Ground-state bootstrap of two coupled Kerr oscillators with three-photon driving

Bosonic modes a and b have, with no cut-off on the number of quanta,
  H = a†²a² − a†a + 0.25(a†³ + a³) + b†²b² − b†b + 0.25(b†³ + b³) + 0.5(a†b† + ab).
Bound its lowest eigenvalue E₀ on both sides.

Bounds, including derived ones, are rounded outwards (lower ones down, upper ones up). Widths and growth factors come from the printed numbers, and keep two significant digits.

H conserves a†a − b†b modulo 3. Means are taken in a ground state, averaged over all phase rotations that fix H, (a, b) → (b, a) and complex conjugation, so they are real. The equations of motion are
  [a, H] = 2a†a² + 0.75a†² − a + 0.5b†
  [b, H] = 2b†b² + 0.75b†² + 0.5a† − b
Stationarity, ⟨[O, H]⟩ = 0, gives
  O = ab: 2⟨a†a²b⟩ + 2⟨b†ab²⟩ + 0.75⟨b†a²⟩ + 0.75⟨b†²a⟩ + 0.5⟨a†a⟩ − 2⟨ab⟩ + 0.5⟨b†b⟩ + 0.5 = 0
  O = a³: 6⟨a†a⁴⟩ + 2.25⟨a†²a²⟩ + 3⟨a³⟩ + 1.5⟨b†a²⟩ + 4.5⟨a†a⟩ + 1.5 = 0
  O = b³: 6⟨b†b⁴⟩ + 2.25⟨b†²b²⟩ + 1.5⟨b†²a⟩ + 3⟨b³⟩ + 4.5⟨b†b⟩ + 1.5 = 0
No operator lowers the ground energy, so ⟨O†[H, O]⟩ ≥ 0:
  O = a: −2⟨a†²a²⟩ − 0.75⟨a³⟩ + ⟨a†a⟩ − 0.5⟨ab⟩ ≥ 0
  O = a†: 2⟨a†²a²⟩ + 0.75⟨a³⟩ + 3⟨a†a⟩ + 0.5⟨ab⟩ − 1 ≥ 0
  O = a†a: −2.25⟨a³⟩ − 0.5⟨ab⟩ ≥ 0
  O = a†b: 2⟨a†²b†a²b⟩ − 2⟨a†b†²ab²⟩ + 0.75⟨b†a³b⟩ − 0.75⟨a†ab³⟩ − 0.5⟨a†a²b⟩ + 4⟨a†b†ab⟩ + 0.5⟨b†ab²⟩ − 2⟨b†²b²⟩ − 0.75⟨b³⟩ − ⟨ab⟩ ≥ 0

For a short certificate, H equals −3.9 + Σ v†Gv, where the positive pivots of G's Gaussian elimination show that it is a sum of squares:
  v = (ab, b†b, a†a, 1), G = [0.118, −0.213, 0, 0.5104; −0.213, 0.411, −0.0979, −0.80217; 0, −0.0979, 0.642, −0.91855; 0.5104, −0.80217, −0.91855, 3.614], pivots ≈ 0.12, 0.027, 0.28, 0.054
    v†Gv = 0.642a†²a² − 0.0778a†b†ab − 0.213(a†b†²b + b†ab²) + 0.411b†²b² − 1.1951a†a + 0.5104(a†b† + ab) − 1.19334b†b + 3.614
  v = (a², b, a†), G = [0.358, 0.0334, 0.25; 0.0334, 0.00654, 0.025; 0.25, 0.025, 0.177], pivots ≈ 0.36, 0.0034, 0.0016
    v†Gv = 0.358a†²a² + 0.25(a†³ + a³) + 0.0334(a†²b + b†a²) + 0.177a†a + 0.025(a†b† + ab) + 0.00654b†b + 0.177
  v = (b², a†b, a, b†), G = [0.589, 0.213, −0.0894, 0.25; 0.213, 0.0778, −0.0334, 0.0894; −0.0894, −0.0334, 0.0181, −0.0354; 0.25, 0.0894, −0.0354, 0.109], pivots ≈ 0.59, 7.7×10⁻⁴, 0.0030, 0.0011
    v†Gv = 0.0778a†b†ab + 0.213(a†b†²b + b†ab²) + 0.589b†²b² − 0.0334(a†²b + b†a²) + 0.25(b†³ + b³) + 0.0181a†a − 0.0354(a†b† + ab) + 0.1868b†b + 0.109
So E₀ ≥ −3.9.

By themselves, squares O†O with O above degree 2 add nothing, since their leading terms can't cancel. They count in the rows that impose both ⟨O†O⟩ ≥ 0 and ⟨O†[H, O]⟩ ≥ 0. The table has the least and greatest ⟨H⟩ that the constraints allow, for all O up to a degree, from exactly checked semidefinite duals. The width between them is relative to 1.29, the best upper bound's gain over the best coherent state, whose energy is about −1.635.

constraints | free moments | lower | upper | width | seconds
squares only | 8 | −3.59 | none | — | 0.02
both, degree 2 | 12 | −3.59 | −0.36 | 2.5 | 0.05
both, degree 3 | 29 | −2.977 | −1.02 | 1.5 | 0.1
both, degree 4 | 52 | −2.92224 | −2.61 | 0.24 | 0.9
both, degree 5 | 78 | −2.92204887 | −2.9220417 | 5.6×10⁻⁶ | 4
both, degree 6 | 121 | −2.92204885 | −2.92204884 | 7.8×10⁻⁹ | 37

A trial state with 30 oscillator states a mode gives E₀ ≤ −2.92204884. With constraints left out at degree 5, each bound's distance from the opposite end of the best interval, [−2.92204885, −2.92204884], grows by the factor in brackets:

restriction | lower | upper
O above degree 2 only annihilates | −3.30 (×1.3×10⁷) | −0.71 (×3.1×10⁵)
O above degree 2 has at most one creation operator | −2.940 (×6.0×10⁵) | −2.59 (×46000)
no O above degree 2 mixes modes | −2.942 (×6.7×10⁵) | −1.41 (×2.1×10⁵)
⟨O†[H, O]⟩ ≥ 0 only to degree 4, stationarity kept | −2.92204924 (×13) | −2.9204 (×230)
⟨O†O⟩ only to degree 4 | −2.9220520 (×110) | −2.92170 (×49)

With ⟨H⟩ at most the trial state's energy, the constraints bound other means, beside uncertified values.

mean of | certified at degree 5 | an optimum with squares only
a†a | [1.22201, 1.22202] | 1.63
a†²a² | [0.65981, 0.65982] | 1.24
a†b† + ab | [−2.02303, −2.02302] | −2.36
a†b†ab | [1.68791, 1.68792] | 2.87

The best coherent state, rounded to a = −1 + 0.2i and b = 0.6 + 0.8i, gives E₀ ≤ −1.626. On the Fock states |0, 0⟩, |1, 1⟩, |1, 4⟩, |2, 2⟩, |4, 1⟩,
  H = [0, 0.5, 0, 0, 0; 0.5, −2, 0.5√6, 1, 0.5√6; 0, 0.5√6, 7, 0, 0; 0, 1, 0, 0, 0; 0, 0.5√6, 0, 0, 7],
and the vector (−0.18, 1, −0.13, −0.36, −0.13) gives E₀ ≤ −2.75. The ratio ⟨a†²a²⟩/⟨a†a⟩² is in [0.4418, 0.4419], so the number distribution is narrower than Poisson's. The covariance of a†a and b†b is positive, in [0.19457, 0.19462].